Hooke's atom, between two solvable couplings

Two electrons in ℝ³ have H = ½(p₁² + p₂² + r₁² + r₂²) + V in oscillator units, with V = 1/r at distance r. In atomic units that is ω = 1. E is the lowest level with relative angular momentum 1 (a triplet) and an unexcited centre of mass.

Bounds are rounded outwards (lower ones down, upper ones up), and λ's fraction of the way between the solvable couplings is rounded down. Relative errors come from the printed numbers.

Write the state as f(r) times the free r exp(−r²/4). On f, H = 4 + K + V, and means ⟨…⟩ have the weight r⁴ exp(−r²/2). Here Krᵏ = k rᵏ − k(k + 3) rᵏ⁻². With V = λ/r and ε = E − 4, f = Σcₖrᵏ needs k(k + 3)cₖ = λcₖ₋₁ + (k − 2 − ε)cₖ₋₂, with c₀ = 1.

At λ = 0, f = 1 has ε = 0.

To end at degree 1 the series needs ε = 1, and then c₁ = (1/4)λ and c₂ = −1/10 + (1/40)λ². The largest zero of c₂, λ² = 4, λ ≈ 2.00000, gives the nodeless ground state f ≈ 1 + 0.5000r.

ε(λ) is concave, being a minimum of linear functions, and λ = 1 lies at least 0.50000 of the way from 0 to 2.00000, so ε ≥ 0.50000 ≥ 0.500. The two exact states, used as trial states, give the tangents 1 × 0.53192 ≤ 0.532 and 1 − 1 × 0.47145 ≤ 0.529, whose slopes are their means of 1/r. The chord can be rescaled. Give the first problem 0.52 of the relative kinetic energy and 0.435 of the trap, and the second the rest. They use 2.00000(0.48³ × 0.565)^¼ ≈ 0.9999 of λ, so ε ≥ (5/2)√(0.52 × 0.435) + (7/2)√(0.48 × 0.565) − 5/2 ≥ 0.5117.

At λ = 1 itself, take ε = 0.25, the best from a scan, and stop at degree 1, working with exact coefficients and rounding only for display:
f ≈ 1 + 0.25r
(K + V − 0.25)f ≈ 0.1875r.
Both are positive, so Barta gives ε ≥ 0.25.

⟨Krᵏ⟩ = 0 and ⟨r⟩ = μ = (8/3)√(2/π) ≈ 2.127692 give ⟨r²⟩ = 5. So Barta's unrounded f has ⟨f²⟩ ≈ 2.3763, mean 0.25 + 0.266509 and variance 0.002944. The second level is 2 at λ = 0, and it rises with λ, so Temple subtracts 0.002944/(2 − 0.516509).

Against the estimate ε ≈ 0.51507671 from 14 powers:
method | ε | relative error
chord | ≥ 0.500 | 2.9%
rescaled chord | ≥ 0.5117 | 0.66%
series of degree 1 | ≥ 0.25 | 51%
Temple | ≥ 0.51452 | 0.11%
better tangent | ≤ 0.529 | 2.7%
mean of Barta's f | ≤ 0.5166 | 0.30%
Hence 4.51452 ≤ E ≤ 4.5166.